Bottom of the lowest band, from local energies, in a rectangular lattice with plane group pg

A particle in the infinite continuum has H = −∇² + V, where

V = −0.4 C₁ − 0.5 C₂ + 0.3 C₃
C₁ = cos x
C₂ = sin x sin y
C₃ = sin 2y

The coordinates are the phases bᵢ·r of the cell's reciprocal basis, so ∇² = ∂x² + 0.5∂y², with energies in units of ħ²b₁²/2m. Reciprocal vectors G = (h, j) have integer entries, and |G|² = h² + 0.5j². Bound the least energy E₀, which is measured from V's mean.

Bounds are rounded outwards (lower ones down, upper ones up). Percentages come from the printed numbers.

Term by term V ≥ −(0.4×1 + 0.5×1 + 0.3×1) = −1.2, and subdividing the cell proves V ≥ v = −0.855. To improve on E₀ ≥ −0.855, write H = (∇ + ∇S)†·(∇ + ∇S) + ε, with S real and periodic. Here ε = V + ∇²S − |∇S|² is the local energy of exp(−S). The first term is nonnegative and annihilates exp(−S), so min ε ≤ E₀ ≤ max ε (Barta).

Build S from C₁, C₂ and C₃. Each symmetrized wave C below has −∇²C = tC, so its coefficient in ∇Cᵢ·∇Cⱼ is that in CᵢCⱼ times (tᵢ + tⱼ − t)/2.

wave | t | size at most
C₁ | 1 | 1
C₂ | 1.5 | 1
C₃ | 2 | 1
C₄ = sin x cos y | 1.5 | 1
C₅ = cos 2y | 2 | 1
C₆ = cos x sin 2y | 3 | 1
C₇ = cos 2x | 4 | 1
C₈ = sin 2x sin y | 4.5 | 1
C₉ = sin x cos 3y | 5.5 | 1
C₁₀ = cos 2x cos 2y | 6 | 1
C₁₁ = cos 4y | 8 | 1

C₁² = 1/2 + (1/2) C₇, so |∇C₁|² = 1/2 − (1/2) C₇
C₁C₂ = (1/2) C₈, so ∇C₁·∇C₂ = −(1/2) C₈
C₁C₃ = C₆, so ∇C₁·∇C₃ = 0
C₂² = 1/4 − (1/4) C₅ − (1/4) C₇ + (1/4) C₁₀, so |∇C₂|² = 3/8 − (1/8) C₅ + (1/8) C₇ − (3/8) C₁₀
C₂C₃ = (1/2) C₄ − (1/2) C₉, so ∇C₂·∇C₃ = (1/2) C₄ + (1/2) C₉
C₃² = 1/2 − (1/2) C₁₁, so |∇C₃|² = 1 + C₁₁

For S = s₁C₁ + s₂C₂ + s₃C₃, ε has mean −0.5 s₁² − 0.375 s₂² − s₃², and its terms include C₁ times −0.4 − s₁, C₂ times −0.5 − 1.5 s₂ and C₃ times 0.3 − 2 s₃.

The coefficients −0.4, −1/3 and 0.15 would make ∇²S cancel V. Tuned for a term-by-term estimate, S = −0.34 C₁ − 0.33 C₂ + 0.15 C₃ gives
ε = −0.1211375 − 0.06 C₁ − 0.005 C₂ + 0.0495 C₄ + 0.0136125 C₅ + 0.0441875 C₇ + 0.1122 C₈ + 0.0495 C₉ + 0.0408375 C₁₀ − 0.0225 C₁₁.
The waves add up to at most 0.3974 in size, so E₀ ≥ −0.519.

Tuned for the true minimum, S = −0.26 C₁ − 0.24 C₂ + 0.14 C₃ gives
ε = −0.075 − 0.14 C₁ − 0.14 C₂ + 0.02 C₃ + 0.0336 C₄ + 0.0072 C₅ + 0.0266 C₇ + 0.0624 C₈ + 0.0336 C₉ + 0.0216 C₁₀ − 0.0196 C₁₁.
At (π/2, π/2), ε ≈ −0.247, and subdivision proves −0.250 ≤ ε ≤ 0.21 everywhere.

Since min ε is concave in S, it can be maximized numerically, and then proved by subdivision. The listed waves join S in order of their terms' sizes in the last ε above. The shortfall is measured from the upper end of −0.13519 ≤ E₀ ≤ −0.13518, which Ritz's method and a Schur complement give in 451 fully symmetric functions (the ground state is positive, so it has that symmetry).

waves in S | rounded coefficients of C₁, C₂, C₃ | E₀ ≥ | relative shortfall | time
C₁, C₂ and C₃ | −0.26, −0.24, 0.14 | −0.250 | 85% | 27 ms
+ C₄, C₈ | −0.32, −0.29, 0.13 | −0.211 | 56% | 42 ms
+ C₇, C₉, C₁₀ | −0.35, −0.31, 0.14 | −0.181 | 34% | 79 ms
+ C₅, C₆, C₁₁ | −0.35, −0.31, 0.15 | −0.156 | 15% | 85 ms
+ 11 more from the previous row's ε | −0.36, −0.32, 0.14 | −0.1447 | 7.0% | 0.2 s
+ 22 more from the previous row's ε | −0.37, −0.32, 0.15 | −0.1405 | 3.9% | 0.4 s

The dual of the first row minimizes the energy over densities subject only to the uncertainty relation ⟨−∇²⟩ ≥ (1/4) ⟨C₁⟩²/⟨1/2 − (1/2) C₇⟩ and those for other mixtures of C₁, C₂ and C₃. These means are uncertified:

mean of | relaxed density | ground state
C₁ | 0.40 | 0.34
C₂ | 0.23 | 0.15
C₃ | −0.41 | −0.15
−∇² | 0.15 | 0.12

Second-order perturbation theory gives −0.4²×(1/2)/1 − 0.5²×(1/4)/1.5 − 0.3²×(1/2)/2 ≈ −0.144167, which is provably too low, by about 6.6% of |E₀|.